Zero-energy scattering off a soft barrier

(a) In three dimensions H = −∇² + V (ħ²/2m = 1), with V = 12r² − 12r³ for r < 1 and V = 0 beyond. The regular zero-energy solution with ℓ = 0 has the radial part 1 − a/r outside. Enclose a.
(b) The regular zero-energy solution with ℓ = 1 has the radial part r(1 − a/r³) outside. The rest is as in (a).

Bounds are rounded outwards (lower ones down, upper ones up). Gaps and percentages come from the rounded numbers as printed.

(a) Write that part as f. Then f + Kf = 1, where K takes each rⁿ in Vf to (n + 3 − rⁿ⁺²)/((n + 2)(n + 3)). K is positive for the product (f, g) = ∫Vfg r²dr, and a = (1, (1 + K)⁻¹1). The Born terms are mₖ = (1, Kᵏ1).

m₀ = (1, 1) = 12/5 − 2 = 2/5. As K ≥ 0, a ≤ 2/5 = 0.4.

K1 = 3/5 − 3r⁴/5 + 2r⁵/5, so m₁ = (1, K1) = 36/25 − 6/5 − 4/5 + 6/5 − 24/55 = 56/275. Schwinger's a ≥ 2(1, g) − (g, (1 + K)g) with constant g gives a ≥ m₀²/(m₀ + m₁) = (2/5)²/(166/275) = 22/83 > 0.265060.

m₂ = (K1, K1) = 108/125 − 18/25 − 24/25 + 36/25 − 144/275 + 108/325 − 18/25 + 64/125 − 3/25 = 1871/17875. The same step on m₀ − a = (1, K(1 + K)⁻¹1) gives a ≤ m₀ − m₁²/(m₁ + m₂) = 2/5 − (56/275)²/(501/1625) < 0.265499.

So 0.265060 ≤ a ≤ 0.265499, a gap of 0.17% of a itself. Numerically (uncertified) a ≈ 0.2654834. On the same scale the lower bound misses it by 0.16%, and the upper bounds 0.400000 and 0.265499 by 51% and 0.0059%. The partial sums of the Born series Σ(−1)ᵏmₖ are 0.400, 0.196 and 0.301.

(b) Write that part as rf. Then f + Kf = 1, where K takes each rⁿ in Vf to ((n + 5)/3 − rⁿ⁺²)/((n + 2)(n + 5)). K is positive for the product (f, g) = (1/3)∫Vfg r⁴dr, and a = (1, (1 + K)⁻¹1).

m₀ = (1, 1) = 4/7 − 1/2 = 1/14. As K ≥ 0, a ≤ 1/14 < 0.0714286.

K1 = 1/5 − 3r⁴/7 + 3r⁵/10, so m₁ = (1, K1) = 4/35 − 1/10 − 12/77 + 17/70 − 6/65 = 9/1001. Schwinger's a ≥ 2(1, g) − (g, (1 + K)g) with constant g gives a ≥ m₀²/(m₀ + m₁) = (1/14)²/(23/286) = 143/2254 > 0.0634427.

m₂ = (K1, K1) = 4/175 − 1/50 − 24/385 + 17/175 − 12/325 + 12/245 − 27/245 + 243/2975 − 1/50 = 712/595595. The same step on m₀ − a = (1, K(1 + K)⁻¹1) gives a ≤ m₀ − m₁²/(m₁ + m₂) = 1/14 − (9/1001)²/(6067/595595) < 0.0634928.

So 0.0634427 ≤ a ≤ 0.0634928, a gap of 0.079% of a itself. Numerically (uncertified) a ≈ 0.06349161. On the same scale the lower bound misses it by 0.077%, and the upper bounds 0.0714286 and 0.0634928 by 13% and 0.0019%. The partial sums of the Born series Σ(−1)ᵏmₖ are 0.0714, 0.0624 and 0.0636.